Ground-state bootstrap of coupled anharmonic modes

On the whole of ℝ², with ħ = 1, H = ½(p_x² + p_y²) + V and
  V = −0.5x² + 0.1x⁴ + 0.25y⁴ − 0.1x²y².
Bound the ground energy E₀ on both sides.

Bounds, including derived ones, are rounded outwards (lower ones down, upper ones up). Widths and growth factors come from the printed numbers, and keep two significant digits.

The ground state is invariant under y → −y and x → −x. The partial derivatives of V are
  V_x = 0.4x³ − 0.2xy² − x
  V_y = −0.2x²y + y³
Stationarity, ⟨[H, O]⟩ = 0, gives
  O = xp_x: ⟨p_x²⟩ = 0.4⟨x⁴⟩ − 0.2⟨x²y²⟩ − ⟨x²⟩
  O = yp_y: ⟨p_y²⟩ = −0.2⟨x²y²⟩ + ⟨y⁴⟩
So E₀ = ⟨ε⟩, with ε = 0.3x⁴ − 0.3x²y² + 0.75y⁴ − x².

Every state has ⟨O†O⟩ ≥ 0, and the ground state also has ⟨O†[H, O]⟩ ≥ 0, as O cannot lower its energy. For O = ∂_x + W, with a polynomial W, these are ⟨P⟩ ≥ 0 and ⟨N⟩ ≥ 0, where
  P = xV_x + W² − W_x, N = ½V_xx − 2WV_x + 0.5|∇W|², and likewise in the other variables.

From below:
  O = ∂_x + 0.2x: P₁ = 0.4x⁴ − 0.2x²y² − 0.96x² − 0.2
  O = ∂_y + 0.6y: P₂ = −0.2x²y² + y⁴ + 0.36y² − 0.6
  ε − 0.5P₁ − 0.5P₂ = 0.1x⁴ − 0.1x²y² + 0.25y⁴ − 0.52x² − 0.18y² + 0.4
This equals −0.52 + vᵀGv, where the positive pivots of G's Gaussian elimination show that it is a sum of squares:
  v = (y², x², 1), G = [0.25, −0.05, −0.09; −0.05, 0.1, −0.26; −0.09, −0.26, 0.92], pivots ≈ 0.25, 0.090, 0.029
Hence E₀ ≥ −0.52.

From above:
  O = ∂_x + x: N₃ = −0.8x⁴ + 0.4x²y² + 2.6x² − 0.1y²
  O = ∂_y + 1.8y: N₄ = 0.72x²y² − 3.6y⁴ − 0.1x² + 1.5y² + 1.62
  −ε − 0.38N₃ − 0.26N₄ = 0.004x⁴ − 0.0392x²y² + 0.186y⁴ + 0.038x² − 0.352y² − 0.4212
This equals −0.6 + vᵀGv:
  v = (y², x², 1), G = [0.186, −0.0196, −0.176; −0.0196, 0.004, 0.019; −0.176, 0.019, 0.1788], pivots ≈ 0.19, 0.0019, 0.012
Hence E₀ ≤ 0.6.

Give weight 1 to x and y and weight 2 to each momentum. Both conditions, for all O up to a total weight, and stationarity, for products of two such O, form a semidefinite program in the moments. Its least and greatest ⟨H⟩ bound E₀, and its duals are checked exactly. The width between the bounds is relative to the zero-point energy, E₀ − min V ≈ 0.883.

constraints | free moments | lower | upper | width | seconds
⟨V⟩ with position moments only | 5 | −0.6945 | none | — | 0.02
weight 2, without ⟨O†[H, O]⟩ ≥ 0 | 5 | −0.488 | none | — | 0.02
weight 2 (8 operators) | 5 | −0.488 | 0.573 | 1.2 | 0.05
weight 3 (16 operators) | 10 | 0.148 | 0.353 | 0.23 | 0.07
weight 4 (30 operators) | 16 | 0.18733 | 0.258 | 0.080 | 0.1
weight 5 (50 operators) | 25 | 0.188244 | 0.1950 | 0.0077 | 0.3
weight 6 (80 operators) | 35 | 0.18826258 | 0.18842 | 1.8×10⁻⁴ | 0.8
weight 7 (120 operators) | 49 | 0.188263041 | 0.18826387 | 9.4×10⁻⁷ | 3
weight 8 (175 operators) | 64 | 0.188263051 | 0.188263055 | 4.5×10⁻⁹ | 9

Trial states give E₀ ≤ 0.1915 (Hartree product) and E₀ ≤ 0.188263054 (44 oscillator states a variable). The bootstrap's upper bound passes the first at weight 6.

With constraints left out at weight 6, each bound's distance from the opposite end of the best interval, [0.188263051, 0.188263054], grows by the factor in brackets:

restriction | lower | upper
momenta appear in no product | 0.127 (×1.3×10⁵) | 0.440 (×1600)
no product of two momenta | 0.188217 (×97) | 0.243 (×350)
⟨O†O⟩ only to weight 5 | 0.1882602 (×6.0) | 0.1895 (×7.9)
no O of weight 6 acts on x | 0.188244 (×40) | 0.1949 (×42)
no O of weight 6 acts on y | 0.1882557 (×16) | 0.18855 (×1.8)

The same constraints bound other means. The further columns are uncertified.

mean of | certified at weight 6 | a loose optimum at weight 2, without ⟨O†[H, O]⟩ ≥ 0 | Hartree product state
x² | [1.68336, 1.68355] | 3.022 | 1.67
y² | [0.51367, 0.51368] | 0.91 | 0.51
x²y² | [0.93250, 0.93263] | 2.74 | 0.85
x⁴ | [5.4319, 5.4331] | 9.134 | 5.36
p_x² | [0.30288, 0.30315] | 0.083 | 0.30

The loose optimum has ⟨x⁴⟩/⟨x²⟩² = 1.00, as if |x| took a single value, while the true ratio is in [1.916, 1.918]. The covariance of x² and y² is in [0.06769, 0.06794], so they are correlated. The harmonic approximation min V + ½Σω, with min V ≈ −0.6944 and ω ≈ 0.960, 1.553, gives 0.5621, which is provably too high.